Two fermions and an impurity in a one-dimensional trap

Two identical fermions A of mass 3 and an atom B of mass 2 move on a continuous line, each in a harmonic trap with ħ = ω = 1. Pairs repel by gδ(x − x′), with g(AB) = 1. E is the second level of even parity of the internal motion, without the centre of mass's ½.

Bounds are rounded outwards (lower ones down, upper ones up). Gaps come from the printed numbers.

In mass-scaled coordinates this is a plane oscillator, where a pair of reduced mass μ makes a δ line of strength γ = g√μ: 1√(6/5) = 1.0954 for AB. Each ordering fills a wedge of angle φ, with cos²φ = (3/2) × (6/5)/3² = 1/5 (63.435°) for AAB and cos²φ = (6/5) × (6/5)/2² = 9/25 (53.130°) for ABA. Free levels are 3, 5, 5, 7, 7, 7, 9, 9, …, and hard cores on all three pairs give 3 + 180°/63.435° in AAB, so 5 ≤ E ≤ 5.838.

In the free states with (3, 1) and (1, 3) quanta along and across AA, √π V = 2 × 1.0954 × [[44/125, −4/125], [−4/125, 74/125]] ≈ [[0.771, −0.070], [−0.070, 1.297]], with eigenvalues 0.762 and 1.306, so first order estimates 5 + 0.762/√π = 5.430.

Weinstein weakens each line by letting it act on only n Hermite modes. With G their free resolvent, each negative eigenvalue of 1/γ + G(ε) is a level lifted above ε. One mode for each line lifts this level by less than 0.01.

Rayleigh–Ritz with polynomials in each wedge's polar coordinates gives upper bounds. Gaps are relative to the shift from 5, about 0.325.
n | trial functions | lower | upper | gap | time
1 | hard cores | 5.00 | 5.84 | 258% | 40 ms
2 | hard cores | 5.09 | 5.84 | 231% | 50 ms
4 | 36 | 5.32497 | 5.32543 | 0.14% | 50 ms
8 | 78 | 5.32499109 | 5.32499171 | 0.00019% | 70 ms
So 5.32499109 ≤ E ≤ 5.32499171.

The same methods enclose the other low levels of this symmetry.
level | free | bounds (lower at n = 8) | all cores hard
lowest | 3 | [3.376918, 3.376919] | 1 + 180°/63.435° ≈ 3.838 in AAB
third | 5 | [5.590669, 5.590670] | 1 + 360°/63.435° ≈ 6.675 in AAB
fourth | 7 | [7.072070, 7.072071] | 1 + 360°/53.130° ≈ 7.776 in ABA
fifth | 7 | [7.290624, 7.290627] | 5 + 180°/63.435° ≈ 7.838 in AAB
sixth | 7 | [7.573126, 7.573127] | 3 + 360°/63.435° ≈ 8.675 in AAB

Scaling all couplings:
g(AB) | lower at n = 16 | upper
0.1 | 5.0420607 | 5.0420608
0.5 | 5.1890137 | 5.1890138
2 | 5.4882610 | 5.4882613
10 | 5.7463204 | 5.7463211